Euler–Rayleigh sums for a finite-range well in four dimensions

(a) A particle in four dimensions has H = p² − λv, with ħ = 1, v = 1 + r² for r < 1 and v = 0 beyond. Enclose the coupling λ₁ above which it has a negative level. Also bound the next such coupling λ₂ with the same symmetry.
(b) As in (a), with v = 1 + 2r² in place of 1 + r².
(c) As in (a), with v = 1 + 3r² in place of 1 + r².

Bounds are rounded outwards (lower ones down, upper ones up). Gaps and percentages come from the rounded numbers as printed.

(a) The lowest state f is radial. Here ∇²f = f″ + 3f′/r, with weight r³. At zero energy f ∝ 1/r² outside, so f′(1) = −2f(1). The regular solution of −∇²f = λvf is Σ(−λ)ᵏfₖ, with f₀ = 1, and each rⁿ in vfₖ puts rⁿ⁺²/((n + 2)(n + 4)) into fₖ₊₁. With cₖ = fₖ(1) + fₖ′(1)/2, Σ(−λ)ᵏcₖ is entire of order ½ and equals Π(1 − λ/λⱼ). Newton's identities give sₖ = Σλⱼ⁻ᵏ, and sₖ^(−1/k) < λ₁ < sₖ₋₁/sₖ.

Order 1:
  f₁ = r²/8 + r⁴/24
  c₁ = 1/4 + 1/8 = 3/8
  s₁ = c₁ = 3/8
so λ₁ ≥ 2.66.

Order 2:
  f₂ = r⁴/192 + r⁶/288 + r⁸/1920
  c₂ = 1/64 + 1/72 + 1/384 = 37/1152
  s₂ = c₁s₁ − 2c₂ = 9/64 − 37/576 = 11/144
so λ₁ ≥ 3.618 and λ₁ ≤ 4.91.

Order 3:
  f₃ = r⁶/9216 + r⁸/9216 + 23r¹⁰/691200 + r¹²/322560
  c₃ = 1/2304 + 5/9216 + 23/115200 + 1/46080 = 23/19200
  s₃ = c₁s₂ − c₂s₁ + 3c₃ = 11/384 − 37/3072 + 23/6400 = 517/25600
so λ₁ ≥ 3.6721 and λ₁ ≤ 3.7826.

Order 4:
  f₄ = r⁸/737280 + r¹⁰/552960 + 7r¹²/8294400 + 11r¹⁴/67737600 + r¹⁶/92897280
  c₄ = 1/147456 + 1/92160 + 49/8294400 + 11/8467200 + 1/10321920 = 81077/3251404800
  s₄ = c₁s₃ − c₂s₂ + c₃s₁ − 4c₄ = 1551/204800 − 407/165888 + 23/51200 − 81077/812851200 = 444569/81285120
so λ₁ ≥ 3.6772 and λ₁ ≤ 3.69252.

So 3.67720 ≤ λ₁ ≤ 3.69252, a gap of 0.42% of λ₁ itself. Numerically (uncertified) λ₁ ≈ 3.677883. On the same scale the lower bounds 2.66000, 3.61800, 3.67210 and 3.67720 miss it by 28%, 1.6%, 0.16% and 0.019%, and the upper bounds 4.91000, 3.78260 and 3.69252 by 34%, 2.8% and 0.40%.

Removing the first term from s₂, which works best, gives λ₂ ≥ (11/144 − 1/3.69252²)^(−1/2) ≥ 18.1, against about 22.5 (uncertified).

(b) Order 1:
  f₁ = r²/8 + r⁴/12
  c₁ = 1/4 + 1/4 = 1/2
  s₁ = c₁ = 1/2
so λ₁ ≥ 2.

Order 2:
  f₂ = r⁴/192 + r⁶/144 + r⁸/480
  c₂ = 1/64 + 1/36 + 1/96 = 31/576
  s₂ = c₁s₁ − 2c₂ = 1/4 − 31/288 = 41/288
so λ₁ ≥ 2.65 and λ₁ ≤ 3.513.

Order 3:
  f₃ = r⁶/9216 + r⁸/4608 + 23r¹⁰/172800 + r¹²/40320
  c₃ = 1/2304 + 5/4608 + 23/28800 + 1/5760 = 287/115200
  s₃ = c₁s₂ − c₂s₁ + 3c₃ = 41/576 − 31/1152 + 287/38400 = 1987/38400
so λ₁ ≥ 2.6835 and λ₁ ≤ 2.7513.

Order 4:
  f₄ = r⁸/737280 + r¹⁰/276480 + 7r¹²/2073600 + 11r¹⁴/8467200 + r¹⁶/5806080
  c₄ = 1/147456 + 1/46080 + 49/2073600 + 11/1058400 + 1/645120 = 104137/1625702400
  s₄ = c₁s₃ − c₂s₂ + c₃s₁ − 4c₄ = 1987/76800 − 1271/165888 + 287/230400 − 104137/406425600 = 1560677/81285120
so λ₁ ≥ 2.68642 and λ₁ ≤ 2.69504.

So 2.68642 ≤ λ₁ ≤ 2.69504, a gap of 0.32% of λ₁ itself. Numerically (uncertified) λ₁ ≈ 2.686768. On the same scale the lower bounds 2.00000, 2.65000, 2.68350 and 2.68642 miss it by 26%, 1.4%, 0.12% and 0.013%, and the upper bounds 3.51300, 2.75130 and 2.69504 by 31%, 2.4% and 0.31%.

Removing the first term from s₂, which works best, gives λ₂ ≥ (41/288 − 1/2.69504²)^(−1/2) ≥ 14.6, against about 18.0 (uncertified).

(c) Order 1:
  f₁ = r²/8 + r⁴/8
  c₁ = 1/4 + 3/8 = 5/8
  s₁ = c₁ = 5/8
so λ₁ ≥ 1.6.

Order 2:
  f₂ = r⁴/192 + r⁶/96 + 3r⁸/640
  c₂ = 1/64 + 1/24 + 3/128 = 31/384
  s₂ = c₁s₁ − 2c₂ = 25/64 − 31/192 = 11/48
so λ₁ ≥ 2.088 and λ₁ ≤ 2.728.

Order 3:
  f₃ = r⁶/9216 + r⁸/3072 + 23r¹⁰/76800 + 3r¹²/35840
  c₃ = 1/2304 + 5/3072 + 23/12800 + 3/5120 = 1/225
  s₃ = c₁s₂ − c₂s₁ + 3c₃ = 55/384 − 155/3072 + 1/75 = 8149/76800
so λ₁ ≥ 2.1122 and λ₁ ≤ 2.1598.

Order 4:
  f₄ = r⁸/737280 + r¹⁰/184320 + 7r¹²/921600 + 11r¹⁴/2508800 + r¹⁶/1146880
  c₄ = 1/147456 + 1/30720 + 49/921600 + 11/313600 + 9/1146880 = 1957/14450688
  s₄ = c₁s₃ − c₂s₂ + c₃s₁ − 4c₄ = 8149/122880 − 341/18432 + 1/360 − 1957/3612672 = 452057/9031680
so λ₁ ≥ 2.11418 and λ₁ ≤ 2.11992.

So 2.11418 ≤ λ₁ ≤ 2.11992, a gap of 0.27% of λ₁ itself. Numerically (uncertified) λ₁ ≈ 2.114404. On the same scale the lower bounds 1.60000, 2.08800, 2.11220 and 2.11418 miss it by 24%, 1.2%, 0.10% and 0.011%, and the upper bounds 2.72800, 2.15980 and 2.11992 by 29%, 2.1% and 0.26%.

Removing the first term from s₂, which works best, gives λ₂ ≥ (11/48 − 1/2.11992²)^(−1/2) ≥ 12.2, against about 15.0 (uncertified).